From density inequalities to an energy bound: Pm¹⁰⁺

Pm¹⁰⁺ (antimony-like promethium) has 51 electrons and a fixed nucleus, with H = Σᵢ(−½∇ᵢ² − 61/rᵢ) + W (continuum, nonrelativistic, atomic units), where W sums 1/rᵢⱼ over 1275 pairs. A state with density ρ has kinetic energy T ≥ K∫ρ^(5/3) with K = 2.235 (Lieb–Thirring, with Frank, Hundertmark, Jex and Nam's constant), and ⟨W⟩ ≥ D(ρ) − C∫ρ^(4/3) with C = 1.68 (Lieb–Oxford), where D is the Hartree energy. Use them to bound Pm¹⁰⁺'s lowest energy E.

Bounds are rounded outwards (lower ones down, upper ones up). Gaps and percentages come from the printed numbers.

The Hartree–Fock determinant [Kr] 4d¹⁰ 4f³ 5s² ⁴I° gives E ≤ −9629. It has T = 9629 against K∫ρ^(5/3) = 7113, and a repulsion 213 below its Hartree energy against the allowance C∫ρ^(4/3) = 462 (ρ spherically averaged). So Lieb–Thirring gives away 2516, or 26% of T, and Lieb–Oxford 249.

Without W, Lieb–Thirring gives E ≥ −1.471 × 61² × 51^(1/3) ≥ −20299, where the exact shells give −61²(2/2 + 8/8 + 18/18 + 23/32) ≥ −13838. To keep W, use D(ρ) ≥ ∫Vρ − D(σ), which drops D(ρ − σ) ≥ 0. Here σ is a sum of Gaussians of charges q and radii a, with the potential V = Σq erf(r/a)/r. Then E ≥ 51μ − D(σ) + ∫min[Kρ^(5/3) − Cρ^(4/3) − (61/r − V + μ)ρ], minimized over ρ at each point. With (q, a) = (1, 0.0091), (5.9, 0.043), (17.4, 0.14), (26.3, 0.4) and μ = −10, E ≥ −15053. That is still 1215 below the bare shells.

Instead, apply Lieb–Thirring only to a share ε of T, just to tame the concave term, and keep the rest exact. As f(ρ) = εKρ^(5/3) − Cρ^(4/3) ≥ −C²ρ/(4εK), that costs about εT + 51C²/(4εK) = 9629ε + 16.1/ε, which suggests ε ≈ 0.041. The full bound is best at ε = 0.04, which leaves 51 electrons in h = −0.48∇² − 61/r + V − C²/(0.16K), a shift of about 7.89. Then (q, a) = (1.3, 0.014), (5.6, 0.058), (16.6, 0.17), (20.9, 0.5), (6.6, 0.95) gives D(σ) ≤ 3533.79 (the unrounded sum of self-energies near 48.2, 216, 647, 349, 18.3 and cross terms near 138, 143, 61.3, 10.2, 584, 262, 43.8, 741, 128, 145) and, per electron, the lower bounds 1s² −1619.32, 2s² −262.79, 2p⁶ −249.08, 3s² −66.94, 3p⁶ −61.08, 3d¹⁰ −50.26, 4s² −23.60, 4p⁶ −21.42, 4d¹⁰ −17.59, 5s² −13.85, 5p³ −13.14, so E ≥ −6680.40 − 3533.79 ≥ −10215.

A better line under f is a tangent to its convex envelope g, taken at the local value of σ: f(ρ) ≥ g(σ) + g′(σ)(ρ − σ). For ε = 0.058, g = f above ρ = (C/(2εK))³ = 272, where the determinant has about 13 electrons. Now h = −0.471∇² − 61/r + V + g′(σ), with (q, a) = (0.17, 0.0074), (1.3, 0.017), (5.6, 0.061), (16.6, 0.17), (23.5, 0.52), (3.9, 1.1). The tables give its terms at a few radii (adding V's parts as rounded), and then its filled levels beside the unscreened ones.

r | σ | V | g′(σ)
0.01 | 50700 | 16 + 77 + 103 + 110 + 51 + 4 = 361 | 213
0.03 | 6210 | 6 + 43 + 96 + 109 + 51 + 4 = 309 | 31.8
0.1 | 760 | 2 + 13 + 55 + 99 + 50 + 4 = 223 | −2.45
0.3 | 49 | 0.6 + 4.3 + 18.7 + 54.6 + 45.9 + 3.9 = 128.0 | −5.44
1 | 0.974 | 0.2 + 1.3 + 5.6 + 16.6 + 23.3 + 3.1 = 50.1 | −5.44
3 | under 0.001 | 0.06 + 0.43 + 1.87 + 5.53 + 7.83 + 1.30 = 17.02 | −5.44

subshell | electrons | −61²/(1.884n²) | determinant's orbital energy | level ≥
1s | 2 | −1975 | −1587 | −1544.75
2s | 2 | −494 | −259 | −254.23
2p | 6 | −494 | −246 | −242.73
3s | 2 | −219 | −62.7 | −63.74
3p | 6 | −219 | −56.7 | −58.52
3d | 10 | −219 | −45.8 | −48.61
4s | 2 | −123 | −17.8 | −20.90
4p | 6 | −123 | −15.4 | −18.86
4d | 10 | −123 | −11.1 | −15.19
5s | 2 | −79.0 | −6.44 | −11.38
5p | 3 | −79.0 | empty | −10.71

With D(σ) ≤ 3566.86 (the unrounded sum of self-energies near 1.56, 39.7, 205, 647, 424, 5.52 and cross terms near 13.4, 17.5, 18.7, 8.67, 0.680, 130, 143, 66.3, 5.20, 581, 284, 22.4, 805, 65.6, 85.0) and ∫[σg′(σ) − g(σ)] ≤ 160.99, E ≥ −6380.79 − 3566.86 − 160.99 ≥ −10109. Other shares, with σ refitted, give:

ε | constant shift: E ≥ | tangent: E ≥ | gain
0.01 | −11125 | −11124 | 1
0.03 | −10247 | −10209 | 38
0.1 | −10627 | −10171 | 456
0.2 | −11854 | −10439 | 1415

Evaluating each step in the determinant splits the gap (uncertified):

step | constant, ε = 0.04 | tangent, ε = 0.058
Lieb–Oxford | 249 | 249
Lieb–Thirring on εT | 101 | 146
replacing f by a line | 225 | 77
D(ρ − σ) | 2 | 2
the rest (orbital relaxation, mesh and rounding) | 9 | 6

The pointwise, constant and tangent bounds miss the determinant by 56%, 6.1% and 5.0% of its energy. In the last, Lieb–Oxford causes 52% of the gap. The bound −10109 closes 89% of the bare shells' gap. Onsager's smearing, which needs no share of T, gives the best bound, E ≥ −9831. The pointwise, constant and tangent bounds took 0.4, 2 and 10 seconds, but the constant one started from the σ of Onsager's bound, which took 7.